Exactly solvable pieces for the spin-1 Heisenberg model on a partly triangle-decorated ruby lattice, J = (1, 1, 1)

Spins 1 sit on the infinite ruby lattice with an extra site joined to both ends of each bond of one kind. Its 2D cell has twelve sites (A1 to A6, B1 to B6), and A6(0,1) is A6 shifted by (0,1) cells. Each cell's 24 bonds form three symmetry classes:
class 1, J₁ = 1: A1–A2, A1–A3, A2–A3, A4–A5, A4–A6, A5–A6 (original bonds, making triangles)
class 2, J₂ = 1: A1–A5, A1–A6(0,1), A2–A4, A2–A6(1,0), A3–A4(0,1), A3–A5(1,0) (original bonds, making hexagons)
class 3, J₃ = 1: A1–B1, A1–B4(0,1), A2–B3, A2–B5(1,0), A3–B2, A3–B6, A4–B3, A4–B6(0,−1), A5–B1, A5–B2(−1,0), A6–B4, A6–B5 (making dodecagons)
H = Σ J Sᵢ·Sⱼ counts each bond once, with ħ = 1. Bound the ground-state energy per site, e.

Let cₖ be the mean of ⟨S·S⟩ over class k. The classes have 1/2, 1/2 and 1 bonds per site, so e = (1/2)c₁ + (1/2)c₂ + c₃. An operator inequality on a small piece, averaged over its symmetry copies, constrains c₁, c₂ and c₃ in any state. Minimizing e under such constraints gives a lower bound. A piece's sites are numbered as listed, and a sum of spins shares its letter with its quantum number.

Single bonds allow −2 ≤ c₁, c₂, c₃ ≤ 1, so e ≥ −4, with the optimum c = (−2, −2, −2).

Stars.
(a) On the four-arm star {A1, A2, A3, B1, B4(0,1)}, K = S₂+S₃+S₄+S₅ and T = S₁+K give S₁·K = (1/2)T(T+1) − (1/2)K(K+1) − 1, with minimum −5 at (K, T) = (4, 3) (next −4 at (3, 2), then −3 at (2, 1)). Its bonds 1–2, 1–3 (class 1) and 1–4, 1–5 (class 3) give 2c₁ + 2c₃ ≥ −5, which the last optimum's −8 violates.
(b) The four-arm star {A1, A5, B1, A6(0,1), B4(0,1)} has the levels of (a). Its bonds 1–2, 1–4 (class 2) and 1–3, 1–5 (class 3) give 2c₂ + 2c₃ ≥ −5, which the last optimum's −8 violates.
By (a) and (b), e = (1/4)(2c₁ + 2c₃) + (1/4)(2c₂ + 2c₃) ≥ −5/4 − 5/4 = −5/2, now at c = (−1, −1, −3/2).

Simplices.
(c) On the triangle {A1, A2, A3}, T = S₁+S₂+S₃ gives S₁·S₂ + S₁·S₃ + S₂·S₃ = (1/2)T(T+1) − 3, with minimum −3 at T = 0 (next −2 at 1, then 0 at 2). Its three bonds of class 1 give 3c₁ ≥ −3, which the last optimum's −3 just meets.
(d) The triangle {A1, A5, B1} has the levels of (c). Its bonds 1–2 (class 2) and 1–3, 2–3 (class 3) give c₂ + 2c₃ ≥ −3, which the last optimum's −4 violates.
By (c) and (d), e = (1/6)(3c₁) + (1/2)(c₂ + 2c₃) ≥ −1/2 − 3/2 = −2, now at c = (−1, −3/2, −3/4).

Complete multipartite pieces gain nothing, as c = (−1, −3/2, −3/4) still satisfies the one inequality kept for these pieces: 2c₁ + 2c₂ ≥ −6, from equal weights on the square {A1, A4, A2, A5} (opposite corners first).

Pieces with weighted inner bonds.
(e) On the bow tie {A1, A5, B1, A6(0,1), B4(0,1)}, K = S₂+S₃, L = S₄+S₅, M = K+L and T = S₁+M give S₁·M + S₄·S₅ + S₂·S₃ = (1/2)T(T+1) − (1/2)M(M+1) + (1/2)L(L+1) + (1/2)K(K+1) − 5, with minimum −5 at (K, L, M, T) = (0, 1, 1, 0) and (1, 1, 2, 1) (next −4), up to swapping like groups of sites. Its bonds 1–2, 1–4 (class 2) and 1–3, 1–5, 2–3, 4–5 (class 3) give 2c₂ + 4c₃ ≥ −5, which the last optimum's −6 violates.
(f) On the three-triangle windmill {A1, A2, A3, A5, B1, A6(0,1), B4(0,1)}, K = S₂+S₃, L = S₄+S₅, M = S₆+S₇, N = K+L+M and T = S₁+N give 2S₁·N + 2S₆·S₇ + 2S₄·S₅ + S₂·S₃ = T(T+1) − N(N+1) + M(M+1) + L(L+1) + (1/2)K(K+1) − 12, with minimum −13 at (K, L, M, N, T) = (1, 0, 0, 1, 0), (1, 0, 1, 2, 1), (1, 1, 1, 3, 2), (2, 0, 0, 2, 1) and others (next −12 at (0, 0, 1, 1, 0) and (0, 1, 1, 2, 1)), up to swapping like groups of sites. Its bonds 1–2, 1–3, 2–3 (class 1), 1–4, 1–6 (class 2) and 1–5, 1–7, 4–5, 6–7 (class 3), counted with their weights, give 5c₁ + 4c₂ + 8c₃ ≥ −13, which the last optimum's −17 violates.
By (e) and (f), e = (1/20)(2c₂ + 4c₃) + (1/10)(5c₁ + 4c₂ + 8c₃) ≥ −1/4 − 13/10 = −31/20, now at c = (−3/5, −1/2, −1).

Trial states give upper bounds.
Point the spins in a plane, with A1 at 0°, A2 at 120°, A3 at 240°, A4 at 0°, A5 at 120°, A6 at 240°, B1 at 240°, B2 at 0°, B3 at 240°, B4 at 120°, B5 at 0°, B6 at 120° in every cell. Then c₁ = cos 120°, c₂ = cos 120° and c₃ = cos 120°, so e ≤ −1.
Or isolate the bonds {A1, B1}, {A2, B5(1,0)}, {A3, B6}, {A4, B3}, {A5, B2(−1,0)} and {A6, B4}, repeated in every cell. Rotation-averaged ground states make all other bonds vanish. So e ≤ (−6 × 2)/12 = −1.

Each row keeps the pieces above it, except in the last column. Gaps run from the exact fractions above to the −1 of the coplanar state, relative to its magnitude.
pieces added | inequalities kept for these pieces (the strongest for each left side) | e ≥ | gap | e ≥ from these and single bonds
single bonds | 6 | −4.0000 | 300% | −4.0000
stars | 16 | −2.5000 | 150% | −2.5000
simplices | 2 | −2.0000 | 100% | −2.0000
complete multipartite pieces | 1 | −2.0000 | 100% | −3.5000
pieces with weighted inner bonds | 66 | −1.5500 | 55% | −1.5500
The last column also rests on:
  for complete multipartite pieces, e = c₃ + (1/4)(2c₁ + 2c₂) ≥ −2 − 3/2 = −7/2
Of the inequalities kept in all rows together, 78 aren't printed above, as no bound in the table needs them.

So −1.5500 ≤ e ≤ −1.0000. The coplanar state, with c = (−1/2, −1/2, −1/2), leaves slack 2 in (e) and 9/2 in (f). Multiplied by 1/20 and 1/10, that is 18% and 82% of the gap of 11/20. With e ≤ −1, single bonds and the lettered inequalities force −1.000 ≤ c₁ ≤ 0.500; −1.750 ≤ c₃ ≤ 0.500.

Varying J₂ alone also uses:
  c₂ + 4c₃ ≥ −5, from weights 2 (1–2, 1–3) and 1 (2–3) on the triangle {B1, A1, A5}
  5c₁ + 4c₂ ≥ −9, from weights 2 (1–2, 1–3, 1–4, 1–5) and 1 (4–5) on the 5-site piece {A1, A5, A6(0,1), A2, A3}
  5c₁ + 4c₃ ≥ −9, from weights 2 (1–2, 1–3, 1–4, 1–5) and 1 (4–5) on the 5-site piece {A1, B1, B4(0,1), A2, A3}
  4c₂ + 6c₃ ≥ −8, from weights 2 (1–2, 1–3, 1–4, 1–5) and 1 (2–3, 4–5) on the bow tie {A1, A5, B1, A6(0,1), B4(0,1)}
  5c₁ + 4c₂ + 6c₃ ≥ −11, from weights 2 (1–2, 1–3, 1–4, 1–5, 1–6, 1–7) and 1 (2–3, 4–5, 6–7) on the three-triangle windmill {A1, A2, A3, A5, B1, A6(0,1), B4(0,1)}
The bound is then a broken line:
J₂ | optimal c | e ≥
0 to 3/10 | (−3/5, 1, −3/2) | −9/5 + (1/2)J₂
3/10 to 9/10 | (−11/15, 1/3, −4/3) | −17/10 + (1/6)J₂
9/10 to 1 | (−3/5, 0, −5/4) | −31/20
1 to 4/3 | (−3/5, −1/2, −1) | −13/10 − (1/4)J₂
4/3 to 2 | (−3/5, −3/2, −1/3) | −19/30 − (3/4)J₂